Forces and potentials from energy bounds for ¹A₁g, ³T₁u and ¹T₁u in H₇⁵⁺ (centred octahedron, R = 1.25 bohr)

Two electrons move in the continuum around fixed nuclei: H(2) and H(3) are the poles of a regular octahedron and H(4), H(5), H(6) and H(7) go round its equator, all at a distance R from H(1) at its centre, where R = 1.25. In atomic units Ĥ = h₁ + h₂ + 1/r₁₂, with h = −∇²/2 − 1/r_H(1) − 1/r_H(2) − 1/r_H(3) − 1/r_H(4) − 1/r_H(5) − 1/r_H(6) − 1/r_H(7). Energies omit the nuclear repulsion, 6·1/1.25 + 12·1/1.7678 + 3·1/2.5 ≈ 12.788. The point group is Oh, with H(1) at (0, 0, 0) and H(2) at (0, 1.25, 0) and the others placed by symmetry. In each of the sectors ¹A₁g (totally symmetric), ³T₁u (transforming like z) and ¹T₁u, the levels are E₀ ≤ E₁ ≤ …, with each multiplet counted once. What does an enclosure of E₀ prove about the exact state?

Bounds are rounded outwards (lower ones and ρ down, upper ones up), and the factor 2λ + 2c − s is rounded up. Relative widths come from the printed numbers.

Certified lower bounds on the levels of h include −4.987 (1a₁g), −3.581 (1t₁u), −2.698 (2a₁g) and −1.870 (2t₁u). Their sums bound the levels of Ĥ, as the repulsion is positive. Bazley's projection, 1/r₁₂ ≥ (Q r₁₂ Q)⁻¹ with Q spanned by the pairs of 19 orbitals, restores part of it:

sector | some low configurations without repulsion | Bazley's E₀ ≥ | Bazley's E₁ ≥
¹A₁g | (1a₁g)² −9.974, 1a₁g 2a₁g −7.685, (1t₁u)² −7.162 | −9.122 | −7.058
³T₁u | 1a₁g 1t₁u −8.568, 1a₁g 2t₁u −6.857, 1t₁u 2a₁g −6.279 | −7.992 | −6.757
¹T₁u | 1a₁g 1t₁u −8.568, 1a₁g 2t₁u −6.857, 1t₁u 2a₁g −6.279 | −7.817 | −6.757

A normalized ψ of K correlated Gaussians has λ = ⟨Ĥ⟩ and r = (Ĥ − λ)ψ. Even with half its kinetic energy, h is certified to stay above −5.9. So with T the electrons' kinetic energy and any s > 0, Ĥ + c ≥ (T + s)/2 for c = 11.8 + s/2. Given ρ ≤ E₁ and μ ≥ ⟨r|(Ĥ + c)⁻¹|r⟩, the weighted Temple inequality bounds λ − E₀ by ε = μ(ρ + c)/(ρ − λ). Where Bazley's bound on E₀ is closer, ε is the distance to that. The part χ of ψ orthogonal to the exact state lies above ρ and has ⟨χ|Ĥ − E₀|χ⟩ ≤ ε, so ‖χ‖² ≤ b = ε/(ρ − λ) and ⟨χ|T|χ⟩ ≤ τ = 2ε + (2λ + 2c − s)b. By hydrogen's inequality ⟨χ|1/r|χ⟩ ≤ ‖χ‖‖∇χ‖, its 1/r₁₂ is at most √(bτ), and its Σ1/r over both electrons twice that. For an operator A ≥ 0, √⟨A⟩ obeys the triangle inequality, so the exact mean lies between the two values (√⟨ψ|A|ψ⟩ ± √⟨χ|A|χ⟩)², once the larger is divided by 1 − b. Each step is rounded outwards, with μ covering the rounding of λ, and each ± has one more unit in its last digit for the rounding of the root before it. Each Σ1/r is averaged over equivalent centres.

¹A₁g has ρ = −7.058, s = 2 and c = 12.8. Some smaller bases give:

K | λ | μ | ε | b | τ | √(T in ψ) ± √τ | exact T
4 | −9.0633 | 0.0279 | 0.0587 | 0.0293 | 0.278 | 1.427 ± 0.529 | [0.8, 4.0]
8 | −9.0720 | 0.00518 | 0.0148 | 0.00735 | 0.0698 | 1.429 ± 0.266 | [1.3, 2.9]
16 | −9.07385 | 0.000919 | 0.00262 | 0.00130 | 0.0124 | 1.430 ± 0.113 | [1.73, 2.39]

At K = 32 (55 s), λ = −9.074143 and μ = 0.000135. Rounding up, ε = 0.000385, b = 0.000385/2.016143 = 0.000191, τ = 2·0.000385 + 5.46·0.000191 = 0.00182 and √(bτ) = 0.000590.

A | mean in ψ | its root ± √(bound in χ) | exact mean | relative width
T | 2.04520 | 1.4301 ± 0.0428 | [1.92, 2.17] | 12%
1/r₁₂ | 0.82565 | 0.9087 ± 0.0244 | [0.781, 0.871] | 11%
Σ1/r_H(1) | 2.66462 | 1.6324 ± 0.0345 | [2.55, 2.78] | 8.6%
Σ1/r_H(2) | 1.54673 | 1.2437 ± 0.0345 | [1.46, 1.64] | 12%

³T₁u has ρ = −6.757, s = 2 and c = 12.8. Some smaller bases give:

K | λ | μ | ε | b | τ | √(T in ψ) ± √τ | exact T
8 | −7.9671 | 0.0130 | 0.0249 | 0.0206 | 0.208 | 1.591 ± 0.458 | [1.2, 4.3]
16 | −7.9713 | 0.00320 | 0.0160 | 0.0132 | 0.134 | 1.593 ± 0.368 | [1.5, 3.9]
32 | −7.97245 | 0.000446 | 0.00222 | 0.00183 | 0.0185 | 1.593 ± 0.138 | [2.11, 3.01]

At K = 64 (85 s), λ = −7.972611 and μ = 5.79×10⁻⁵. Rounding up, ε = 0.000288, b = 0.000288/1.215611 = 0.000237, τ = 2·0.000288 + 7.66·0.000237 = 0.00240 and √(bτ) = 0.000755.

A | mean in ψ | its root ± √(bound in χ) | exact mean | relative width
T | 2.53751 | 1.5930 ± 0.0491 | [2.38, 2.70] | 13%
1/r₁₂ | 0.57448 | 0.7579 ± 0.0276 | [0.533, 0.618] | 15%
Σ1/r_H(1) | 2.18253 | 1.4773 ± 0.0390 | [2.06, 2.30] | 11%
Σ1/r_H(2) | 1.48368 | 1.2181 ± 0.0390 | [1.39, 1.59] | 13%

¹T₁u has ρ = −6.757, s = 2 and c = 12.8. Some smaller bases give:

K | λ | μ | ε | b | τ | √(T in ψ) ± √τ | exact T
8 | −7.748 | 0.0188 | 0.069 | 0.0697 | 0.704 | 1.577 ± 0.841 | [0.5, 6.3]
16 | −7.7548 | 0.00473 | 0.0287 | 0.0288 | 0.291 | 1.578 ± 0.541 | [1.0, 4.7]
32 | −7.75652 | 0.000708 | 0.00429 | 0.00430 | 0.0434 | 1.579 ± 0.210 | [1.8, 3.3]

At K = 64 (86 s), λ = −7.756752 and μ = 8.79×10⁻⁵. Rounding up, ε = 0.000532, b = 0.000532/0.999752 = 0.000533, τ = 2·0.000532 + 8.09·0.000533 = 0.00538 and √(bτ) = 0.00170.

A | mean in ψ | its root ± √(bound in χ) | exact mean | relative width
T | 2.49306 | 1.5789 ± 0.0735 | [2.26, 2.74] | 19%
1/r₁₂ | 0.74285 | 0.8619 ± 0.0414 | [0.67, 0.82] | 20%
Σ1/r_H(1) | 2.19240 | 1.4807 ± 0.0585 | [2.02, 2.38] | 16%
Σ1/r_H(2) | 1.46671 | 1.2111 ± 0.0585 | [1.32, 1.62] | 20%

The total energy E is E₀ ∈ [λ − ε, λ] plus the centres' own [12.7882, 12.7883]. The virial theorem gives the force on a uniform stretch, −R dE/dR = E + ⟨T⟩:

state | E | E + ⟨T⟩ | dE/dR | the frame tends to
¹A₁g | [3.7136, 3.7142] | [5.6336, 5.8842] | [−4.71, −4.50] | expand
³T₁u | [4.8153, 4.8157] | [7.1953, 7.5157] | [−6.02, −5.75] | expand
¹T₁u | [5.0309, 5.0316] | [7.2909, 7.7716] | [−6.22, −5.83] | expand

The exact means are ordered (with overlapping ones in braces) as follows.
T: ¹A₁g < {¹T₁u, ³T₁u}
1/r₁₂: ³T₁u < {¹T₁u, ¹A₁g}
Σ1/r_H(1): {¹T₁u, ³T₁u} < ¹A₁g
Σ1/r_H(2): {¹T₁u, ³T₁u, ¹A₁g}